Sharing out the kinetic energy in H₁₄¹³⁺ as a bicapped hexagonal antiprism

Nuclei 1–6 (charge 1) are at height z = 0.3, 0.6 from the z axis, at azimuths 0°, 60°, …, 300°; nuclei 7–12 (charge 1) are at height z = −0.3, 0.6 from the z axis, at azimuths 30°, 90°, …, 330°; nucleus 13 (charge 1) is at (0,0,0.78); nucleus 14 (charge 1) is at (0,0,−0.78). They are held fixed. An electron in ℝ³, at distances r₁, …, r₁₄ from them, has H = −½Δ − 1/r₁ − … − 1/r₁₄ in atomic units. How well do fragments of fewer than 14 nuclei bound its ground energy E from below?

Bounds are rounded outwards (lower ones down, upper ones up). Gaps, and the percentages of them closed, come from the printed bounds.

The point group D₆d makes the sites within {1–12} and {13,14} equivalent. The distances are
site | to 1–12 | to 13,14
1 | 0.6 (×2), 0.676 (×2), 1.04 (×4), 1.2, 1.31 (×2) | 0.768, 1.24
13 | 0.768 (×6), 1.24 (×6) | 1.56

If H is an average of Hamiltonians with charges on fewer sites, E is at least the average of their ground energies, since H's ground state is a trial state for each of these fragments. If each fragment's weight is shared among its images under D₆d, it's enough to match the total charges 12 on {1–12} and 2 on {13,14}. Single atoms do best with charge 14 each and the weights 6/7 and 1/7, which gives E ≥ −98. For more sites, a search with linear programs picks weights, and charges in steps of 1. Beyond pairs it skips some sets of sites, favouring the most spread out. Pairs are certified in spheroidal coordinates, larger fragments by Birman–Schwinger.

With nearest-neighbour pairs:
−½Δ − 7/r₁ − 7/r₂ (sites 0.6 apart) ≥ −38.18, weight 5/7
−½Δ − 7/r₁ − 7/r₁₃ (sites 0.768 apart) ≥ −34.54, weight 2/7
The charges add up: (5/7)(14) + (2/7)(7) = 12 on {1–12}; (2/7)(7) = 2 on {13,14}. So E ≥ −(5/7)(38.18) − (2/7)(34.54) ≥ −37.14.

With all pairs:
−½Δ − 7/r₁ − 7/r₉ (sites 1.31 apart) ≥ −29.92, weight 6/7
−½Δ − 7/r₁₃ − 7/r₁₄ (sites 1.56 apart) ≥ −29.01, weight 1/7
The charges add up: (6/7)(14) = 12 on {1–12}; (1/7)(14) = 2 on {13,14}. So E ≥ −(6/7)(29.92) − (1/7)(29.01) ≥ −29.79.

With triples:
−½Δ − 5/r₁ − 5/r₃ − 5/r₁₀ (sites 1.04, 1.31, 1.04 apart) ≥ −22.73, weight 8/15
−½Δ − 4/r₁ − 4/r₄ − 4/r₁₄ (sites 1.2, 1.24, 1.24 apart) ≥ −15.50, weight 1/3
−½Δ − 5/r₁ − 5/r₄ − 5/r₁₄ ≥ −21.40, weight 2/15
The charges add up: (8/15)(15) + (1/3)(8) + (2/15)(10) = 12 on {1–12}; (1/3)(4) + (2/15)(5) = 2 on {13,14}. So E ≥ −(8/15)(22.73) − (1/3)(15.50) − (2/15)(21.40) ≥ −20.15.

With quadruples:
−½Δ − 3/r₁ − 3/r₃ − 3/r₅ − 3/r₁₄ (sites 1.04, 1.04, 1.24, 1.04, 1.24, 1.24 apart) ≥ −14.40, weight 1/2
−½Δ − 4/r₁ − 4/r₃ − 4/r₅ − 4/r₁₄ ≥ −20.72, weight 1/8
−½Δ − 4/r₁ − 4/r₄ − 4/r₈ − 4/r₁₁ (sites 1.2, 1.04, 1.04, 1.04, 1.04, 1.2 apart) ≥ −21.07, weight 3/8
The charges add up: (1/2)(9) + (1/8)(12) + (3/8)(16) = 12 on {1–12}; (1/2)(3) + (1/8)(4) = 2 on {13,14}. So E ≥ −(1/2)(14.40) − (1/8)(20.72) − (3/8)(21.07) ≥ −17.70.

All 14 nuclei together, with 17 Sturmian shells each, give −16.4389 ≤ E ≤ −16.4371 in 4.7 s. Gaps are measured from −16.4371.
fragments | site sets tried | lower | gap/(−E) | previous gap closed | added time
atoms | 2 | −98 | 496% | – | –
nearest-neighbour pairs | 2 | −37.14 | 126% | 75% | 0.2 s
all pairs | 8 | −29.79 | 81% | 36% | 0.5 s
triples | 4 | −20.15 | 23% | 72% | 12 s
quadruples | 6 | −17.70 | 7.7% | 66% | 16 s

By weight, the chosen pairs are 1.35 apart, against 0.976 over all 91 pairs. Searching again without one pair and its equivalents takes −29.79 to −30.23 for {1,9} and −30.02 for {13,14}. The pair bound lets each fragment choose its own state, with these uncertified moments:
state | ⟨−½Δ⟩ | ⟨1/r⟩ at 1–12 | ⟨1/r⟩ at 13,14
{1,9}, charges 7, 7 | 24.2 | 3.86 | –
{13,14}, charges 7, 7 | 24.4 | – | 3.82
all 14 | 2.8 | 1.40 | 1.23
On average they pay 24.2 of kinetic energy for 54.0 of attraction, where the real state pays 2.8 for 19.2.